Entropy of multiple bonds with restricted valence on the square lattice

Each edge of the infinite square lattice has a bond order from 0 to 3, and the four orders at a vertex must sum to 1, 2, 3, 4, 5 or 6. All such assignments have weight 1. Bound κ = lim Z^(1/N), where Z sums these weights on a rectangle of N vertices, with the outgoing edges free. The entropy per vertex is ln κ.

Bounds are rounded outwards (lower ones down, upper ones up), and the gaps between them come from the printed numbers.

Let λₙ and μₙ be the growth factors of Z per row on an open strip and on a cylinder, with rows of n vertices. Building Z column by column instead uses a matrix S that is symmetric, because the weights are mirror symmetric. Rayleigh's principle for S, with half of a strip as trial vector, gives κ^(n−m) ≥ λₙ/λₘ for even m < n, and tr Sⁿ gives κⁿ ≤ μₙ for even n (Calkin–Wilf).

Each growth factor is the top eigenvalue of a transfer matrix T, in which a row stands for the n edges that lead to the next. Rows equivalent under spatial symmetry form one class. Entry (i, j) sums the weights of all rows of class j that can follow one of class i. Rows that are forbidden, or that nothing can follow, are left out.

With no vertices a row is one free edge, so λ₀ = 4.
Strip of 1, on 0, 1, 2, 3: T = [15 15 13 10; 15 13 10 6; 13 10 6 3; 10 6 3 1] maps (44, 38, 29, 19) to (1797, 1558, 1183, 774), so 774/19 ≤ λ₁ ≤ 1558/38. Numerically, λ₁ ≈ 40.874.
Strip of 2, on 00, 01, 02, 03, 11, 12, 13, 22, 23, 33: T = [57 112 96 72 57 100 78 45 72 30; 56 105 86 60 50 84 60 36 53 20; 48 86 66 46 39 60 42 23 32 11; 36 60 46 33 24 35 24 12 15 4; 57 100 78 48 45 72 46 30 40 14; 50 84 60 35 36 53 32 20 25 8; 39 60 42 24 23 32 18 11 12 3; 45 72 46 24 30 40 22 14 16 5; 36 53 32 15 20 25 12 8 8 2; 30 40 22 8 14 16 6 5 4 1] maps (52, 46, 35, 23, 41, 32, 22, 26, 18, 13) to (23241, 20340, 15580, 10267, 18241, 14319, 9714, 11525, 8037, 5787), so 9714/22 ≤ λ₂ ≤ 14319/32. Numerically, λ₂ ≈ 444.80.
Cylinder of 2, joined both ways round, on 00, 01, 02, 03, 11, 12, 13, 22, 23, 33: T = [15 28 24 18 15 26 20 13 20 10; 14 27 22 15 13 23 16 10 16 6; 12 22 18 12 10 16 13 6 9 3; 9 15 12 10 6 9 7 3 4 1; 15 26 20 12 13 20 12 10 12 6; 13 23 16 9 10 16 9 6 9 3; 10 16 13 7 6 9 7 3 4 1; 13 20 12 6 10 12 6 6 6 3; 10 16 9 4 6 9 4 3 4 1; 10 12 6 2 6 6 2 3 2 1] maps (25, 22, 17, 11, 20, 16, 11, 14, 10, 8) to (2995, 2635, 2019, 1300, 2439, 1955, 1331, 1661, 1197, 946), so 1300/11 ≤ μ₂ ≤ 1955/16. Numerically, μ₂ ≈ 120.06.

Each eigenvalue lies between a Rayleigh quotient and the largest ratio (Tv)ᵢ/vᵢ of a positive vector (Collatz–Wielandt), and what follows uses those enclosures unrounded, or the exact values. The table takes the best m, and gives the least gap so far in ln κ over the entropy, Δ ≈ 2.38 per vertex. The time at n = 5 includes finding μ₅.
n | m | κ ≥ | κ ≤ | gap/Δ | time
1 | 0 | 10.2185 | – | – | <0.01 s
2 | 0 | 10.5451 | 10.9574 | 1.6% | <0.01 s
3 | 2 | 10.8081 | – | 0.58% | <0.01 s
4 | 2 | 10.8124 | 10.8180 | 0.022% | 0.01 s
5 | 4 | 10.8156 | – | 0.0093% | 0.05 s
6 | 4 | 10.815721 | 10.815819 | 0.00038% | 0.2 s
7 | 6 | 10.815764 | – | 0.00021% | 0.1 s
8 | 6 | 10.8157652 | 10.8157674 | 8.5×10⁻⁶% | 4 s
9 | 8 | 10.8157658 | – | 6.2×10⁻⁶% | 4 s

Parity matters here: λ₂/λ₁ = 10.882 exceeds κ and μ₃^(1/3) = 10.799 is below κ. The trial vector may also weight the states 0, 1, 2, 3 along each side of the strip: (8, 7, 6, 4) lifts √(λ₂/λ₀) from 10.5451 to 10.8086, and (4, 4, 3, 2) lifts √(λ₄/λ₂) from 10.8124017 to 10.8157598.

Altogether 10.8157658 ≤ κ ≤ 10.8157674, so 2.38100486 ≤ ln κ ≤ 2.38100502. With activities exp(∓0.001/2) for state 3, μ₈ gives κ ≤ 10.8146704 and κ ≤ 10.8168649. By convexity, with κ ≥ 10.8157658, its share ρ of the edges obeys 0.10128 ≤ ρ ≤ 0.10162.